Three lower bounds compared for a well between two plateaus

(a) A particle on the line has H = −d²/dx² + V with V = 8 tanh⁴x − 2 tanh²x + 4 tanh x (ħ²/2m = 1). E₀ is its lowest energy. Bound E₀ by a solvable potential, by a factorization and by Temple's inequality.
(b) As in (a), with V = 12 tanh⁴x − 2 tanh²x + 4 tanh x.

Bounds are rounded outwards (lower ones down, upper ones up). Gaps, percentages and ratios of misses come from the rounded numbers as printed.

(a) Put t = tanh x ∈ (−1, 1), so that t′ = 1 − t² and V = 8t⁴ − 2t² + 4t, which tends to 2 on the left and 10 on the right.

The Rosen–Morse potential V₀ = 6t² + 4t has levels eₙ = 6 − (2 − n)² − 4/(2 − n)² while 2 − n > √2, and a continuum from 2. Since
  V − V₀ + 2 = 8t⁴ − 8t² + 2 = 8(t² − 1/2)² ≥ 0
min–max gives E₀ ≥ 1 − 2 = −1.

For real W(x), integrating ‖ψ′ + Wψ‖² by parts gives H = A†A + U, with A = d/dx + W and U = V + W′ − W². As A†A ≥ 0, E₀ ≥ inf U, and a number lies under U if the difference can be written with no negative term. With W = bt² + a, U = (8 − b²)t⁴ − 2bt³ − (2ab + 2)t² + (2b + 4)t − a², and inf U is largest near a = 0.673 and b = −2.15. For W = 2/3 − 25t²/12,
  W′ = 25t³/6 − 25t/6 and W² = 625t⁴/144 − 25t²/9 + 4/9
  U = 527t⁴/144 + 25t³/6 + 7t²/9 − t/6 − 4/9
  U + 245/486 = (t + 2/3)²[(539/432)(t − 2/7)² + 521t²/216] + (7/486)(t + 1) ≥ 0
so E₀ ≥ −245/486 > −0.51.

Let E₁ be the bottom of the rest of the spectrum. The Rosen–Morse potential V₀ = 88t²/9 + 32t/9 has levels eₙ = 88/9 − (8/3 − n)² − (256/81)/(8/3 − n)² while 8/3 − n > 4/3, and a continuum from 56/9. Since
  V − V₀ + 19/4 = 8t⁴ − 106t²/9 + 4t/9 + 19/4 = 8(t² − 3/4)² + (2/9)(t + 1)² + 1/36 ≥ 0
min–max gives E₁ ≥ 1319/225 − 19/4 = 1001/900 > 11/10. If E₁ ≥ ρ, then (H − E₀)(H − ρ) ≥ 0, so a state of mean energy η < ρ and variance σ² gives Temple's bounds η − σ²/(ρ − η) ≤ E₀ ≤ η.

For ψ = φ = e^(−x) sech²x, (H − 1)ψ = (8t⁴ − 8t²)φ. Averaging over the normalized φ², (n + 4)⟨tⁿ⁺¹⟩ = n⟨tⁿ⁻¹⟩ − 2⟨tⁿ⟩, so ⟨t²⟩ = 2/5, ⟨t⁴⟩ = 9/35, ⟨t⁶⟩ = 4/21 and ⟨t⁸⟩ = 5/33. Then
  (ψ, (H − 1)ψ) = ⟨8t⁴ − 8t²⟩ = 72/35 − 16/5 = −8/7
  ‖(H − 1)ψ‖² = ⟨64t⁸ − 128t⁶ + 64t⁴⟩ = 320/33 − 512/21 + 576/35 = 2048/1155
so η = 1 − 8/7 = −1/7 and σ² = 2048/1155 − (8/7)² = 3776/8085. Thus E₀ ≥ −1/7 − (3776/8085)/(11/10 + 1/7) = −1489/2871 > −0.52.

So −0.51 ≤ E₀ ≤ −0.14, a gap of 20% of the zero-point energy (1.88). Numerically (uncertified) E₀ ≈ −0.211. On the same scale the lower bounds −1.00, −0.51 and −0.52 miss it by 42%, 16% and 16%, and the upper by 3.8%.

(b) Put t = tanh x ∈ (−1, 1), so that t′ = 1 − t² and V = 12t⁴ − 2t² + 4t, which tends to 6 on the left and 14 on the right.

The Rosen–Morse potential V₀ = 6t² + 4t has levels eₙ = 6 − (2 − n)² − 4/(2 − n)² while 2 − n > √2, and a continuum from 2. Since
  V − V₀ + 4/3 = 12t⁴ − 8t² + 4/3 = 12(t² − 1/3)² ≥ 0
min–max gives E₀ ≥ 1 − 4/3 = −1/3.

With W = kt² + bt + a, U = (12 − k²)t⁴ − (2bk + 2k)t³ − (2ak + b² + b + 2)t² + (−2ab + 2k + 4)t + b − a², and inf U is largest near a = 0.825, b = 1.17 and k = −1.65. For W = −2t² + t + 3/4,
  W′ = 4t³ − t² − 4t + 1 and W² = 4t⁴ − 4t³ − 2t² + 3t/2 + 9/16
  U = 8t⁴ + 8t³ − t² − 3t/2 + 7/16
  U − 5/32 = 8t⁴ + 8t³ − t² − 3t/2 + 9/32 = 8(t + 3/4)²(t − 1/4)² ≥ 0
so E₀ ≥ 5/32 > 0.156.

The Rosen–Morse potential V₀ = 12t² + 4t has levels eₙ = 12 − (3 − n)² − 4/(3 − n)² while 3 − n > √2, and a continuum from 8. Since
  V − V₀ + 49/12 = 12t⁴ − 14t² + 49/12 = 12(t² − 7/12)² ≥ 0
min–max gives E₁ ≥ 7 − 49/12 = 35/12 > 14/5.

For ψ = φ = e^(−x) (sech x)^(5/2), (H − 3/2)ψ = (12t⁴ − 43t²/4 − t)φ. Averaging over the normalized φ², (n + 5)⟨tⁿ⁺¹⟩ = n⟨tⁿ⁻¹⟩ − 2⟨tⁿ⟩, so ⟨t⟩ = −2/5, ⟨t²⟩ = 3/10, ⟨t³⟩ = −1/5, ⟨t⁴⟩ = 13/80, ⟨t⁵⟩ = −1/8, ⟨t⁶⟩ = 17/160 and ⟨t⁸⟩ = 49/640. Then
  (ψ, (H − 3/2)ψ) = ⟨12t⁴ − 43t²/4 − t⟩ = 39/20 − 129/40 + 2/5 = −7/8
  ‖(H − 3/2)ψ‖² = ⟨144t⁸ − 258t⁶ − 24t⁵ + 1849t⁴/16 + 43t³/2 + t²⟩ = 441/40 − 2193/80 + 3 + 24037/1280 − 43/10 + 3/10 = 1781/1280
so η = 3/2 − 7/8 = 5/8 and σ² = 1781/1280 − (7/8)² = 801/1280. Thus E₀ ≥ 5/8 − (801/1280)/(14/5 − 5/8) = 313/928 > 0.337.

So 0.337 ≤ E₀ ≤ 0.625, a gap of 12% of the zero-point energy (2.31). Numerically (uncertified) E₀ ≈ 0.5646. On the same scale the lower bounds −0.334, 0.156 and 0.337 miss it by 39%, 18% and 9.9%, and the upper by 2.6%. Here Temple's inequality comes 0.4086/0.2276 ≈ 1.8 times closer than the factorization.